Two charged anyons with statistics parameter 2/5 in a trap, between two solvable couplings

Two anyons in a plane gain the phase exp(iπα), α = 2/5, on exchange, and their wavefunction vanishes at contact. They have H = ½(p₁² + p₂² + r₁² + r₂²) + V in oscillator units, with V = 1/r at distance r. E is the lowest level with relative angular momentum −2 + α and an unexcited centre of mass.

Bounds are rounded outwards (lower ones down, upper ones up), and λ's fraction of the way between the solvable couplings is rounded down. Relative errors come from the printed numbers.

Write the state as f(r) times the free r^(8/5) exp(−r²/4). On f, H = 18/5 + K + V, and means ⟨…⟩ have the weight r^(21/5) exp(−r²/2). Here Krᵏ = k rᵏ − k(k + 16/5) rᵏ⁻². With V = λ/r and ε = E − 18/5, f = Σcₖrᵏ needs k(k + 16/5)cₖ = λcₖ₋₁ + (k − 2 − ε)cₖ₋₂, with c₀ = 1.

At λ = 0, f = 1 has ε = 0.

To end at degree 1 the series needs ε = 1, and then c₁ = (5/21)λ and c₂ = −5/52 + (25/1092)λ². The largest zero of c₂, λ² = 21/5, λ ≈ 2.04939, gives the nodeless ground state f ≈ 1 + 0.4880r.

ε(λ) is concave, being a minimum of linear functions, and λ = 1 lies at least 0.48795 of the way from 0 to 2.04939, so ε ≥ 0.48795 ≥ 0.487. The two exact states, used as trial states, give the tangents 1 × 0.51760 ≤ 0.518 and 1 − 1.04939 × 0.46130 ≤ 0.516, whose slopes are their means of 1/r. The chord can be rescaled. Give the first problem 0.53 of the relative kinetic energy and 0.454 of the trap, and the second the rest. They use 2.04939(0.47³ × 0.546)^¼ ≈ 1.0000 of λ, so ε ≥ (13/5)√(0.53 × 0.454) + (18/5)√(0.47 × 0.546) − 13/5 ≥ 0.4990.

At λ = 1 itself, take ε = 0.238, the best from a scan, and stop at degree 1, working with exact coefficients and rounding only for display:
f ≈ 1 + (5/21)r
(K + V − 0.238)f ≈ 9.524×10⁻⁵ + 0.1814r.
Both are positive, so Barta gives ε ≥ 0.238.

⟨Krᵏ⟩ = 0 and ⟨r⟩ = μ = √2 Γ(31/10)/Γ(13/5) ≈ 2.173930 give ⟨r²⟩ = 26/5. So Barta's unrounded f has ⟨f²⟩ ≈ 2.3300, mean 0.238 + 0.265745 and variance 0.002873. The second level is 2 at λ = 0, and it rises with λ, so Temple subtracts 0.002873/(2 − 0.503745).

Against the estimate ε ≈ 0.50234575 from 14 powers:
method | ε | relative error
chord | ≥ 0.487 | 3.1%
rescaled chord | ≥ 0.4990 | 0.67%
series of degree 1 | ≥ 0.238 | 53%
Temple | ≥ 0.50182 | 0.10%
better tangent | ≤ 0.516 | 2.7%
mean of Barta's f | ≤ 0.5038 | 0.29%
Hence 4.10182 ≤ E ≤ 4.1038.